Rydberg blockade on a 23-site patch of the honeycomb lattice, at detuning Δ = 1.5

23 atoms sit on a triangular grid of spacing 1 (dots are empty):
   .   1   2   .   .
 .   3   .   .   .
   .   4   5   .   6
 7   8   .   9  10
   .  11  12   .  13
14  15   .  16  17
   .  18  19   .  20
 .  21   .   .   .
   .  22  23   .   .
A radius of 2.3 blockades 84 pairs. No such pair may be doubly excited. In units of half the Rabi frequency, H = −Σ σˣᵢ − Δk on the allowed configurations, where k counts excited atoms and Δ = 1.5. Bound the lowest energy E₀.

Bounds, including those on Hψ/ψ, ⟨k⟩ and the cliques' levels, are rounded outwards (lower ones down, upper ones up). Widths come from the printed bounds.

Keeping the blockade only inside the cliques {1…5}, {6}, {7,8,11,14,15}, {9,10,12,13,16,17}, {18,19,21,22,23}, {20} enlarges the space, which can only lower the energy. Each clique is then a superatom whose drive grows as √size, with lowest level −(1.5 + √(2.25 + 4×6))/2 > −3.312, −(1.5 + √(2.25 + 4×5))/2 > −3.109 and −(1.5 + √(2.25 + 4×1))/2 = −2, so E₀ ≥ −3.312 − 3×3.109 − 2×2 = −16.639.

Off-diagonal elements are ≤ 0, so E₀ ≥ min Hψ/ψ for any ψ > 0 (Barta). The N(k) configurations with k excitations leave at most F(k) atoms free to be excited. Take ψ = 0.74ᵏ. Then Hψ/ψ (last column) is lowest for an excited set that leaves the most free:
k | N | such a set | its free atoms | F | −k/0.74 − 1.5k − 0.74F ≥
0 | 1 | {} | {1…23} | 23 | −17.02
1 | 23 | {1} | {6…23} | 18 | −16.18
2 | 169 | {1,6} | {7,8,11,12,14…23} | 14 | −16.07
3 | 493 | {1,6,20} | {7,8,11,12,14,15,18,21,22,23} | 10 | −15.96
4 | 557 | {1,6,20,22} | {7,8,11,12,14,15} | 6 | −15.85
5 | 206 | {1,6,7,12,20} | {21,22,23} | 3 | −16.48
6 | 12 | {1,6,7,12,20,21} | {} | 0 | −17.11
So this ψ gives E₀ ≥ −17.11. From above, ψ = 0.8ᵏ weights the rows by N×0.64ᵏ ≈ 1, 14.7, 69.2, 129, 93.4, 22.1, 0.825. The unrounded weights give ⟨k⟩ ≥ 3.116, so E₀ ≤ −(1.5 + 2/0.8)⟨k⟩ ≤ −12.46.

Now let ψ be any function of k. Barta gives E₀ ≥ −16.15 if every ratio r(k) = ψ(k+1)/ψ(k) has F(k)r(k) ≤ 16.15 − 1.5k − k/r(k−1). Rounding each down:
  r(0) = 16.15/23 → 0.7021
  r(1) = (16.15 − 1.5 − 1/0.7021)/18 → 0.7347
  r(2) = (16.15 − 3 − 2/0.7347)/14 → 0.7448
  r(3) = (16.15 − 4.5 − 3/0.7448)/10 → 0.7622
  r(4) = (16.15 − 6 − 4/0.7622)/6 → 0.817
  r(5) = (16.15 − 7.5 − 5/0.817)/3 → 0.8433
and finally 16.15 − 9 − 6/0.8433 ≈ 0.035 ≥ 0. This is a tridiagonal eigenproblem with squared off-diagonals (k+1)F(k) = 23, 36, 42, 40, 30, 18. Rayleigh's upper bound replaces F(k) by its mean (k+1)N(k+1)/N(k), giving 23, 2²×169/23 ≈ 29.4, 3²×493/169 ≈ 26.3, 4²×557/493 ≈ 18.1, 5²×206/557 ≈ 9.25, 6²×12/206 ≈ 2.10.

Or each excited atom brings its own factor:
atoms | neighbours | factor | true occupation ≈
1, 2, 22, 23 | 1: {2,3,4,5} | 0.77 | 0.30
6, 20 | 6: {5,9,10,13} | 1.26 | 0.68
3, 21 | 3: {1,2,4,5,7,8} | 0.77 | 0.08
7, 14 | 7: {3,4,8,11,14,15} | 0.84 | 0.28
10, 17 | 10: {5,6,9,12,13,16,17} | 0.53 | 0.04
13 | 13: {6,9,10,12,16,17,20} | 0.37 | 0.003
4, 18 | 4: {1,2,3,5,7,8,9,11,12} | 0.51 | 0.01
8, 15 | 8: {3,4,5,7,9,11,12,14,15} | 0.54 | 0.03
5, 19 | 5: {1,2,3,4,6,8…12} | 0.37 | 0.002
9, 16 | 9: {4,5,6,8,10,11,12,13,16,17} | 0.39 | 0.02
11 | 11: {4,5,7,8,9,12,14,15,16,18,19} | 0.4 | 0.03
12 | 12: {4,5,8,9,10,11,13,15…19} | 1.08 | 0.47
Of the 1461 configurations, none is worse than the first of these three:
  none excited, all free: −6×0.77 − 2×0.51 − 3×0.37 − 2×1.26 − 2×0.84 − 2×0.54 − 2×0.39 − 2×0.53 − 0.4 − 1.08 ≥ −15.350
  {1,7,9,18,20} excited, none free: −7.5 − 1/0.77 − 1/0.84 − 1/0.39 − 1/0.51 − 1/1.26 ≥ −15.308
  {1,6,8,16,21} excited, none free: −7.5 − 2/0.77 − 1/1.26 − 1/0.54 − 1/0.39 ≥ −15.308
So E₀ ≥ −15.350, against −17.11 with one factor.

Barta's and Rayleigh's bounds, each optimized separately, with parameters counted after symmetry and widths relative to the 4.6138 that driving provably gains below −9:
  ψ(k), from the two tridiagonal eigenvalues (6 parameters): [−16.1467, −12.5853], 77%
  a factor per excited atom (12 parameters): [−15.3147, −13.5414], 38%
  × a function of k (17 parameters): [−14.5468, −13.5571], 21%
  × a factor per free atom (28 parameters, 0.2 s): [−13.8802, −13.6064], 5.9%
  × pair factors at distance 2 in the blockade graph (69 parameters, 0.8 s): [−13.7625, −13.6099], 3.3%
  eigenvector (all 1461 configurations): [−13.6139, −13.6138]

Eigenvectors also give E₀ ≥ −12.6633 at Δ = 1.25 and −14.6606 at 1.75. By concavity in Δ, the ground state's ⟨k⟩ lies between 4(13.6138 − 12.6633) = 3.802 and 4(14.6606 − 13.6138) = 4.1872.